Choosing moments to bound the energy of a C₈H₈ non-Kekulé diradical with one square in the Pariser–Parr–Pople model

The molecule is C₈H₈, with the SMILES [CH2]C(=C)C1=CC([CH2])=C1. Its eight carbons, numbered in that order, have one π orbital each, and the eight bonds are 1–2–3, 4–5–6–7, 2–4, 4–8 and 6–8. The Hamiltonian is H = −t Σ hᵢⱼ + U Σ nᵢ↑nᵢ↓ + Σ Vᵢⱼ(nᵢ − 1)(nⱼ − 1), where hᵢⱼ = Σσ (c†ᵢσ cⱼσ + h.c.) hops along a bond. Here t = 2.4 eV and U = 11.26 eV. The geometry is idealized as flat, with bonds of 1.4 Å, regular rings, radial bonds from the rings and 120° angles in the chains; 1–2–4–5 is trans. The last sum has each pair of atoms once. At r Å apart, Vᵢⱼ is Ohno's form U/√(1 + (Ur/14.4)²) rounded to 0.01 eV, which at the shortest distances gives 7.59 eV at 1.40 Å, 6.11 eV at 1.98 Å and 5.25 eV at 2.425 Å.

E₀ is the lowest energy of this finite lattice model with eight π electrons. Which of 10 families of constraints raise a lower bound on it most cheaply?

Bounds are rounded outwards (lower ones down, upper ones up). Unless stated otherwise, gaps and percentages come from the printed numbers.

The Hückel levels are ±5.5374, ±3.6853, ±1.3548 and 0 (twice) eV, so eight free electrons leave an open shell, with two in the two orbitals at 0 eV, at a total of −21.16 eV. With the interaction, the best determinant found, which breaks spin symmetry with |n↑ − n↓| up to 0.70, gives E₀ ≤ −14.295 eV, and a Lanczos vector of spin 0 over 4900 determinants gives E₀ ≤ −15.126 eV. Their difference, 0.831 eV, serves as the correlation energy.

A ground state makes the matrix ⟨A†B⟩ positive semidefinite for A, B in any list of operators, and has ⟨A†(Σnᵢ − 8)⟩ = 0, so the least ⟨H⟩ under these conditions is a lower bound. The first list has 1, cᵢσ, nᵢ, nᵢ↑nᵢ↓, cᵢ↑cᵢ↓, the spins Sᵢ and their adjoints. Averaging over spin rotations, particle–hole conjugation and the symmetry (1↔3, 5↔8) leaves 88 unknown moments, and the bound is −21.156 eV, which up to rounding is no better than dropping the interaction. No state has the optimal moments found. They make atom 2 empty, single and double with probabilities p₀ = 0.000, p₁ = 1.000 and p₂ = 0.000, for which Cauchy–Schwarz limits √(⟨h₁₂⟩² + ⟨h₂₃⟩² + ⟨h₂₄⟩²) to √(8p₁)(√p₀ + √p₂) = 0.00, yet they have √(1.305² + 1.305² + 0.752²) = 1.99.

At atom 2 the equations of motion are
  [c₂↑, H] = −2.4c₁↑ − 2.4c₃↑ − 2.4c₄↑ + 11.26n₂↓c₂↑ + φc₂↑,
  [n₂↓c₂↑, H] = 11.26n₂↓c₂↑ + φn₂↓c₂↑ − 2.4(n₂↓c₁↑ − S⁻₂c₁↓ + c†₁↓c₂↑c₂↓) − 2.4(n₂↓c₃↑ − S⁻₂c₃↓ + c†₃↓c₂↑c₂↓) − 2.4(n₂↓c₄↑ − S⁻₂c₄↓ + c†₄↓c₂↑c₂↓),
where φ = 7.59(n₁ − 1) + 7.59(n₃ − 1) + 7.59(n₄ − 1) + 4.99(n₅ − 1) + … is the potential of the other atoms.
They suggest some of these 10 candidates, each taken together with adjoints, spin-rotated images and i ↔ j:
- Hubbard operators: nᵢ↓cᵢ↑ on the 8 atoms
- bond hops: c†ᵢσ cⱼσ′ on the 8 bonds
- spin-dressed electrons: Sᶻᵢcⱼ↑ + S⁻ᵢcⱼ↓ on the 8 bonds
- charge-dressed electrons: nᵢcⱼ↑ on the 8 bonds
- electron triples: cᵢ↑cᵢ↓cⱼ↑ on the 8 bonds
- spin-dressed Hubbard operators: Sᶻᵢ(nⱼ↓ − ½)cⱼ↑ + S⁻ᵢ(nⱼ↑ − ½)cⱼ↓ on the 8 bonds
- distant hops: c†ᵢσ cₖσ′ on the 9 pairs i, k two bonds apart
- distant pairs: cᵢσ cₖσ′ on the 9 pairs i, k two bonds apart
- three-site operators: the spin-½ parts of c†cc, one factor per atom, on the 11 connected triples
- two-site density matrices: ρ ⪰ 0 on the 8 bonds

Each round tries every candidate left. The table gives the share of the remaining gap that it closes, and in brackets the moments that it adds. Of those that close at least 2% and a third of the round's largest share, the best per added moment is kept. A row ends when its family is kept. We stop after six rounds. Figures for sets whose bounds aren't printed use unrounded values.

candidate | round 1 | round 2 | round 3 | round 4 | round 5 | round 6
Hubbard operators | 51% (24) | 45% (19)
bond hops | 65% (82) | 53% (82) | 37% (82) | 29% (75)
spin-dressed electrons | 0% (56) | 35% (51) | 32% (77) | 38% (113) | 55% (106) | 46% (98)
charge-dressed electrons | 43% (56) | 25% (51) | 35% (77)
electron triples | 0% (41) | 3% (36) | 0% (36) | 1% (29) | 0.3% (29) | 4% (29)
spin-dressed Hubbard operators | 0% (67) | 11% (62) | 13% (77) | 11% (113) | 16% (113) | 16% (113)
distant hops | 0% (133) | 4% (133) | 1% (123) | 0.4% (108) | 61% (91)
distant pairs | 0% (82) | 3% (82) | 0.1% (72) | 0% (72) | 3% (56) | 1% (32)
three-site operators | 0% (435) | 8% (435) | 10% (512) | 41% (641) | 65% (585) | 41% (551)
two-site density matrices | 26% (5)

round | added | moments | largest block | seconds for the kept set | E₀ ≥ | gap/correlation energy
1 | two-site density matrices | 93 | 7 | 0.1 | −19.581 | 536%
2 | Hubbard operators | 112 | 12 | 0.1 | −17.597 | 297%
3 | charge-dressed electrons | 189 | 22 | 0.1 | −16.736 | 194%
4 | bond hops | 264 | 22 | 0.2 | −16.273 | 138%
5 | distant hops | 355 | 22 | 0.4 | −15.578 | 54%
6 | spin-dressed electrons | 453 | 32 | 0.3 | −15.370 | 29%

The spin-dressed electrons work together with the two-site density matrices: they raise the bound by under 0.001 eV in round 1, but by 1.574 eV in round 2. Once the distant hops are in, the gain from three-site operators falls from 0.750 eV to 0.186 eV. Leaving one family out of the final set multiplies its gap by 1.12 (two-site density matrices), 1.55 (Hubbard operators), 1.39 (charge-dressed electrons), 3.7 (bond hops), 2.1 (distant hops) and 1.85 (spin-dressed electrons).

Here are some uncertified moments of the optima found, beside the symmetry-averaged trial state's. Spin correlations are left out where the energy needn't fix them yet.

moment | round 1 | round 2 | round 6 | trial state
⟨n₁↑n₁↓⟩ | 0.054 | 0.088 | 0.105 | 0.107
⟨n₂↑n₂↓⟩ | 0.069 | 0.199 | 0.198 | 0.200
⟨n₄↑n₄↓⟩ | 0.039 | 0.179 | 0.181 | 0.188
⟨n₅↑n₅↓⟩ | 0.034 | 0.107 | 0.120 | 0.125
⟨n₆↑n₆↓⟩ | 0.086 | 0.190 | 0.188 | 0.189
⟨h₁₂⟩ | 1.226 | 1.258 | 1.211 | 1.230
⟨h₂₄⟩ | 0.953 | 0.783 | 0.755 | 0.691
⟨h₄₅⟩ | 1.004 | 1.069 | 1.067 | 1.090
⟨h₅₆⟩ | 0.913 | 0.805 | 0.703 | 0.671
⟨h₆₇⟩ | 1.500 | 1.513 | 1.564 | 1.603
⟨S₁·S₂⟩ | – | – | −0.253 | −0.258
⟨S₂·S₄⟩ | – | – | −0.094 | −0.083
⟨S₄·S₅⟩ | – | – | −0.209 | −0.222
⟨S₅·S₆⟩ | – | – | −0.094 | −0.092

The mean occupations per one-electron orbital, each rounded on its own, are:

level | round 1 | round 2 | round 6 | trial state
−5.5374 | 1.998 | 1.994 | 1.967 | 1.971
−3.6853 | 1.984 | 1.982 | 1.944 | 1.933
−1.3548 | 1.983 | 1.847 | 1.815 | 1.824
0.0000 | 1.000 | 1.000 | 1.000 | 1.000
1.3548 | 0.017 | 0.153 | 0.185 | 0.176
3.6853 | 0.016 | 0.018 | 0.056 | 0.067
5.5374 | 0.002 | 0.006 | 0.033 | 0.029

With the multipliers checked in interval arithmetic, the families kept give −15.370 ≤ E₀ ≤ −15.126 eV. For the plain Hubbard model on the same graph, in units of t, here is the bracket with the first list and Hubbard operators, and the share of it that one more family closes.

model | Hubbard, U = 1t | Hubbard, U = 2t | Hubbard, U = 4t
E₀ ≤ | −7.230 | −5.956 | −4.183
E₀ ≥ | −7.488 | −6.460 | −4.991
bond hops | 1% | 4% | 6%
spin-dressed electrons | 68% | 66% | 63%
charge-dressed electrons | 11% | 13% | 16%
electron triples | 0% | 0% | 0%
spin-dressed Hubbard operators | 10% | 15% | 24%
distant hops | 0% | 0% | 0%
distant pairs | 0% | 0% | 0%
three-site operators | 14% | 14% | 13%
two-site density matrices | 0% | 0% | 0%